100 bosons in a double well with repulsion: bounds from sums of squares

100 bosons share two modes, with hopping 30 and on-site interaction U = 1. S_z is half the population difference, and a constant is dropped. On the 101 states of S = 50, with [S_x, S_y] = iS_z,
H = S_z² − 60 S_x.
Bound the lowest eigenvalue E.

Bounds are rounded outwards (lower ones down, upper ones up). Gaps and percentages come from the printed numbers, unless stated otherwise.

A coherent state along the unit vector n has ⟨S_x²⟩ = 2475 n_x² + 25, so ⟨H⟩ = 2475 n_z² − 3000 n_x + 25. At n = (1, 0, 0), E ≤ −2975.00. At the unrounded minimum the curvatures of ⟨H⟩/S are 60.00 and 159.0, so harmonic fluctuations would lower its −2975.000 by (√159.0 − √60.00)²/4, to −2980.914 (uncertified). With m the projection on the unrounded best n, the states m = 49 and 48 lie 110 and 218 above m = 50, and |⟨50|H|48⟩| ≈ 35.2. Mixing m ≥ 48 gives E ≤ −2980.536, m ≥ 46 gives E ≤ −2980.958 and m ≥ 42 gives E ≤ −2980.989.

Berezin–Lieb. H is an integral over coherent-state projectors, which resolve the identity, of a function found by S_x → 51 n_x and S_x² → 51·51.5 n_x² − 25.5. So E is at least that function's minimum on the sphere. The function is 2626.5 n_z² − 3060 n_x − 25.5. Adding 1523.37 (n² − 1) and completing squares, E ≥ −25.5 − 1523.37 − 1530²/1523.37 ≥ −3085.53.

Real squares. Adding 0.594 times the Casimir S_x² + S_y² + S_z² = 2550 gives H + 1514.7 = 0.594 S_x² + 0.594 S_y² + 1.594 S_z² − 60 S_x. Completing each square, E ≥ −1514.7 − 30²/0.594 ≥ −3029.86. Equality would need the sharp values S_x ≈ 50.5, S_y = 0 and S_z = 0, against ΔS_y ΔS_z ≥ |⟨S_x⟩|/2 ≈ 25.25.

Complex squares are positive too, and bring in the commutators:
A = 0.591 S_x − 29.5152, A†A = 0.349281 S_x² − 34.8869664 S_x + 871.14703104,
B = 1.591 S_z − 0.9696 iS_y, B†B = 0.94012416 S_y² + 2.531281 S_z² − 1.5426336 S_x.
With 0.591 times the Casimir,
H + 1507.05 = 0.591 S_x² + 0.591 S_y² + 1.591 S_z² − 60 S_x = A†A/0.591 + B†B/1.591 + r S_y² − 29.5152²/0.591,
where r = 0.591 − 0.9696²/1.591 ≈ 9.9×10⁻⁵ > 0. So E ≥ −1507.05 − 29.5152²/0.591 ≥ −2981.073.

Diagonalization gives E ≤ −2980.98985, which is about 5.99 below the best coherent state's −2975.000. Gaps are shares of that 5.99. The ground state's unrounded moments give ⟨A†A/0.591⟩ ≈ 0.077, ⟨B†B/1.591⟩ ≈ 0.0013 and ⟨r S_y²⟩ ≈ 0.0040. The harmonic estimate is too high by 1.3%. The best sums of squares of polynomials of degree d in the spin give these bounds, beside the (uncertified) moments of their dual solutions. Each row has its own certificate, which isn't printed, so d = 1 can beat the rounded squares above.
d | operators | E ≥ | gap | ⟨S_x²⟩ | ⟨S_y²⟩ | ⟨S_z²⟩ | ⟨S_x⟩ | time
1 | 4 | −2981.06801 | 1.3% | 2493.81 | 40.97 | 15.22 | 49.94 | 20 ms
2 | 9 | −2980.98987 | 0.00033% | 2493.99 | 40.68 | 15.33 | 49.94 | 60 ms
exact | – | −2980.98986 | – | 2493.99 | 40.68 | 15.33 | 49.94 | –

For other spins, with the linear terms multiplied by S/50, the energy, that scale and each method's gap are below. The row S = 50 uses the figures above, and the others unrounded ones.
S | E ≤ | scale | Berezin–Lieb | real squares | d = 1 | d = 2
25/2 | −182.73 | 1.48 | 1790% | 818% | 5.3% | ≤0.01%
25 | −740.48 | 2.98 | 1760% | 817% | 2.6% | ≤0.01%
50 | −2980.98 | 5.99 | 1745% | 816% | 1.3% | 0.00033%
100 | −11962.00 | 12.0 | 1738% | 815% | 0.65% | ≤0.01%